A parabolic quantum dot with Rashba coupling in a magnetic field

An electron in the continuum plane has H = ½π² + 4.5r² + 2(σ_xπ_y − σ_yπ_x) + σ_z, with π = p + 1.25(−y, x) for a field B = 2.5, Pauli matrices σ and ħ = m = e = 1. Enclose E, the second level with J = L_z + σ_z/2 = −3/2.

Bounds, including intermediate ones, are rounded outwards (lower ones down, upper ones up). Relative gaps and percentages come from the printed numbers.

The Fock–Darwin frequencies are Ω = √(9 + 1.5625) = 3.25 and Ω ± B/2 = 4.5 and 2. With n₊ and n₋ circular quanta, L_z = n₊ − n₋ and the energy is 3.25 + 4.5n₊ + 2n₋ + σ_z. The coupling raises n₊ while turning ↑ to ↓, with the squared element (2·4.5)²(n₊ + 1)/3.25 = (324/13)(n₊ + 1), and raises n₋ while turning ↓ to ↑, with (64/13)(n₋ + 1). The sector is a chain with energies aᵢ and bonds bᵢ from i to i + 1:
i | n₊, n₋, spin | aᵢ | bᵢ²
0 | 0, 1, ↓ | 4.25 | 128/13
1 | 0, 2, ↑ | 8.25 | 324/13
2 | 1, 2, ↓ | 10.75 | 192/13
3 | 1, 3, ↑ | 14.75 | 648/13
4 | 2, 3, ↓ | 17.25 | 256/13
5 | 2, 4, ↑ | 21.25 | 972/13
6 | 3, 4, ↓ | 23.75 | 320/13
7 | 3, 5, ↑ | 27.75 | 1296/13
8 | 4, 5, ↓ | 30.25 | 384/13
9 | 4, 6, ↑ | 34.25 | 1620/13
10 | 5, 6, ↓ | 36.75 | 448/13
11 | 5, 7, ↑ | 40.75 | 1944/13

Cutting the chain gives upper bounds. For lower bounds, Cauchy–Schwarz trades each bond b of the tail for shifts −w and −b²/w of its two sites. If the tail then stays above ε, there are at most as many levels below ε as negative pivots dᵢ = aᵢ − ε − bᵢ²/dᵢ₊₁.

Keep 5 sites, with w alternating between 1.8 and 4.7 from b₄ on. Site 5 becomes 21.25 − 4.7 − (256/13)/1.8 ≥ 5.60, and site 6 becomes 23.75 − 1.8 − (972/13)/4.7 ≥ 6.04. Every two sites these rise by 3.8 and 1.2. At ε = 5.34:
  d₄ = 11.91 − 1.8 ≈ 10.11
  d₃ = 9.41 − (648/13)/10.11 ≈ 4.48
  d₂ = 5.41 − (192/13)/4.48 ≈ 2.113
  d₁ = 2.91 − (324/13)/2.113 ≈ −8.885
  d₀ = −1.09 + (128/13)/8.885 ≈ 0.018
With one negative pivot, E ≥ 5.34. The plain cut at ε = 5.49 has
  d₄ = 11.76
  d₃ = 9.26 − (648/13)/11.76 ≈ 5.02138
  d₂ = 5.26 − (192/13)/5.02138 ≈ 2.31873
  d₁ = 2.76 − (324/13)/2.31873 ≈ −7.9886
  d₀ = −1.24 + (128/13)/7.9886 ≈ −0.0075
With two negative pivots, E ≤ 5.49.

Keep 10 sites, with w alternating between 4.2 and 1.2 from b₉ on. Site 10 becomes 36.75 − 1.2 − (1620/13)/4.2 ≥ 5.8796703, and site 11 becomes 40.75 − 4.2 − (448/13)/1.2 ≥ 7.8320512. Every two sites these rise by 0.57 and 2.4. At ε = 5.3555447:
  d₉ = 28.8944553 − 4.2 ≈ 24.6944553
  d₈ = 24.8944553 − (384/13)/24.6944553 ≈ 23.69829765
  d₇ = 22.3944553 − (1296/13)/23.69829765 ≈ 18.18772665
  d₆ = 18.3944553 − (320/13)/18.18772665 ≈ 17.04104896
  d₅ = 15.8944553 − (972/13)/17.04104896 ≈ 11.50685974
  d₄ = 11.8944553 − (256/13)/11.50685974 ≈ 10.18310154
  d₃ = 9.3944553 − (648/13)/10.18310154 ≈ 4.49946789
  d₂ = 5.3944553 − (192/13)/4.49946789 ≈ 2.11201588
  d₁ = 2.8944553 − (324/13)/2.11201588 ≈ −8.9061553
  d₀ = −1.1055447 + (128/13)/8.9061553 ≈ 0.00000012
With one negative pivot, E ≥ 5.3555447. The plain cut at ε = 5.3555529 has
  d₉ = 28.8944471
  d₈ = 24.8944471 − (384/13)/28.8944 ≈ 23.87216
  d₇ = 22.3944471 − (1296/13)/23.87216 ≈ 18.218356
  d₆ = 18.3944471 − (320/13)/18.218356 ≈ 17.0433162
  d₅ = 15.8944471 − (972/13)/17.0433162 ≈ 11.5074352
  d₄ = 11.8944471 − (256/13)/11.5074352 ≈ 10.18317892
  d₃ = 9.3944471 − (648/13)/10.18317892 ≈ 4.499496885
  d₂ = 5.3944471 − (192/13)/4.499496885 ≈ 2.11202883
  d₁ = 2.8944471 − (324/13)/2.11202883 ≈ −8.9060911
  d₀ = −1.1055529 + (128/13)/8.9060911 ≈ −0.00000011
With two negative pivots, E ≤ 5.3555529.

In exact arithmetic, with gaps relative to the oscillator energy 3.25:
sites | first w | lower | upper | relative gap | seconds
2 | 6.1 | 3.6 | 10.0 | 2.0 | 0.04
3 | 4.2 | 5.0 | 6.6 | 0.49 | 0.04
4 | 5 | 5.33 | 5.97 | 0.20 | 0.04
5 | 1.8 | 5.34 | 5.49 | 0.046 | 0.03
6 | 4.4 | 5.355 | 5.398 | 0.013 | 0.04
8 | 4.3 | 5.35551 | 5.35644 | 2.9e-4 | 0.04
10 | 4.2 | 5.3555447 | 5.3555529 | 2.5e-6 | 0.04
12 | 4.1 | 5.355544942 | 5.355544982 | 1.2e-8 | 0.05

The eigenstate's weights on sites 0 to 9 are about 0.3826, 0.0475, 0.2654, 0.1936, 0.0931, 0.0138, 0.0036, 2.7e-4, 4.7e-5 and 2.3e-6 (uncertified). They give ⟨σ_z⟩ ≈ −0.490. Second-order perturbation theory from site 1 gives 8.25 + (128/13)/4 − (324/13)/2.5 ≈ 0.742, which is below the best lower bound by 142% of 3.25.

The lowest level at six values of J:
J | without the coupling | lower | upper
3/2 | 8.75 | 2.55341 | 2.55342
1/2 | 4.25 | 0.06208 | 0.06209
−1/2 | 2.25 | 0.31082 | 0.31083
−3/2 | 4.25 | 1.48281 | 1.48282
−5/2 | 6.25 | 2.83348 | 2.83349
−7/2 | 8.25 | 4.27909 | 4.27910
Of these, J = 1/2 is the lowest.